One- and two-photon Jaynes–Cummings model: bounds on ⟨a†a⟩

A doublet (σz = ±1, σ₊ = σ₋† = |↑⟩⟨↓|) couples to an untruncated oscillator a. In units of a's quantum,
H = a†a + 0.25σz + 0.25(a²σ₊ + a†²σ₋) + 0.8(aσ₊ + a†σ₋).
Enclose ⟨a†a⟩ in the lowest of the states that H connects to |1,↓⟩ (one quantum).

Bounds are rounded outwards (lower ones down, upper ones up), and pivots are rounded down. Widths come from the printed numbers.

a²σ₊ annihilates |1,↓⟩, and aσ₊ and a†²σ₋ alternately generate |1,↓⟩, |0,↑⟩, |2,↓⟩, |1,↑⟩, |3,↓⟩, …. In this chain d(n) = ⟨n|H|n⟩ and β(n) = ⟨n−1|H|n⟩², counting sites from 0.
|j+1,↓⟩: d(2j) = (j+1) − 0.25 = j + 0.75, β(2j) = 0.0625j(j+1).
|j,↑⟩: d(2j+1) = j + 0.25, β(2j+1) = 0.64(j+1).
Thus d = 0.75, 0.25, 1.75, 1.25, 2.75, 2.25, 3.75, 3.25, … and β = 0, 0.64, 0.125, 1.28, 0.375, 1.92, 0.75, 2.56, ….

The lowest state is a trial state for H + εa†a, whose lowest level therefore obeys E(ε) ≤ E(0) + ε⟨a†a⟩. So E(0) is needed from above, and E(±ε) from below. The state ψ = (69, −100, 27, −21, 5, −3) has Σψ² = 15965 and Σdψ² = 3570.75 + 2500 + 1275.75 + 551.25 + 68.75 + 20.25 = 7986.75, and the links subtract 2(6900√0.64 + 2700√0.125 + 567√1.28 + 105√0.375 + 15√1.92) ≥ 14402.3, so ⟨H⟩ ≤ (7986.75 − 14402.3)/15965 ≤ −0.4018. Its own value of a†a, (4761 + 1458 + 441 + 75 + 18)/15965 ≈ 0.423, is no bound.

For ε = 0.05, d(2j) = 1.05j + 0.8 and d(2j+1) = 1.05j + 0.25. For any weight q > 0, a link can lower the energy by at most qψ(n)² + (β/q)ψ(n−1)², by a completed square. So H ≥ diag R, with R(n) = d(n) − q(n) − β(n+1)/q(n+1) and q(0) = 0. The weights q(2j) = 0.625(j+1) and q(2j+1) = 0.625(j+1) give, for n ≥ 1,
R(2j) = 1.05j + 0.8 − 0.625(j+1) − 1.024 = 0.425j − 0.849,
R(2j+1) = 1.05j + 0.25 − 0.625(j+1) − 0.1(j+1) = 0.325j − 0.475.
Beyond site 5, R(n) ≥ R(6) = 0.426 ≥ x = −0.3814, so there the pivots of H − x, eliminated inwards by p(n) = d(n) − x − β(n+1)/p(n+1), are at least q(n). From q(6) = 2.5, rounding down:
p(5): 2.7314 − 0.75/2.5 → 2.4314
p(4): 3.2814 − 1.92/2.4314 → 2.4917
p(3): 1.6814 − 0.375/2.4917 → 1.5309
p(2): 2.2314 − 1.28/1.5309 → 1.3952
p(1): 0.6314 − 0.125/1.3952 → 0.5418
p(0): 1.1814 − 0.64/0.5418 → 0.0001
All are positive, so E(0.05) ≥ −0.3814.

For ε = −0.05, d(2j) = 0.95j + 0.7 and d(2j+1) = 0.95j + 0.25. The same q gives R(2j) = 0.325j − 0.949 and R(2j+1) = 0.225j − 0.475. Beyond site 5, R(n) ≥ R(6) = 0.026 ≥ x = −0.4243, and from q(6) = 2.5:
p(5): 2.5743 − 0.75/2.5 → 2.2743
p(4): 3.0243 − 1.92/2.2743 → 2.18
p(3): 1.6243 − 0.375/2.18 → 1.4522
p(2): 2.0743 − 1.28/1.4522 → 1.1928
p(1): 0.6743 − 0.125/1.1928 → 0.5695
p(0): 1.1243 − 0.64/0.5695 → 0.0005
So E(−0.05) ≥ −0.4243.

Hence ⟨a†a⟩ ≥ (−0.3814 + 0.4018)/0.05 = 0.408 and ⟨a†a⟩ ≤ (−0.4018 + 0.4243)/0.05 = 0.45. With more digits in the energies, and ⟨a†a⟩ ≈ 0.427 as the scale:
last site kept | ε | lower | upper | width/⟨a†a⟩
2 | ±0.1 | 0.06 | 0.80 | 1.7
2 | ±0.01 | −3.02 | 3.87 | 16
2 | ±0.001 | −34.0 | 34.8 | 161
5 | ±0.1 | 0.402 | 0.457 | 0.13
5 | ±0.01 | 0.408 | 0.447 | 0.091
5 | ±0.001 | 0.26 | 0.60 | 0.80
11 | ±0.1 | 0.403 | 0.455 | 0.12
11 | ±0.01 | 0.4246 | 0.4297 | 0.012
11 | ±0.001 | 0.42687 | 0.42739 | 0.0012

The curvature −E″(0) ≈ 0.51 adds about 0.51|ε| to the width at small ε, while errors in the energies are divided by |ε|. From the row with last site 11 and ε = ±0.001, 0.42687 ≤ ⟨a†a⟩ ≤ 0.42739.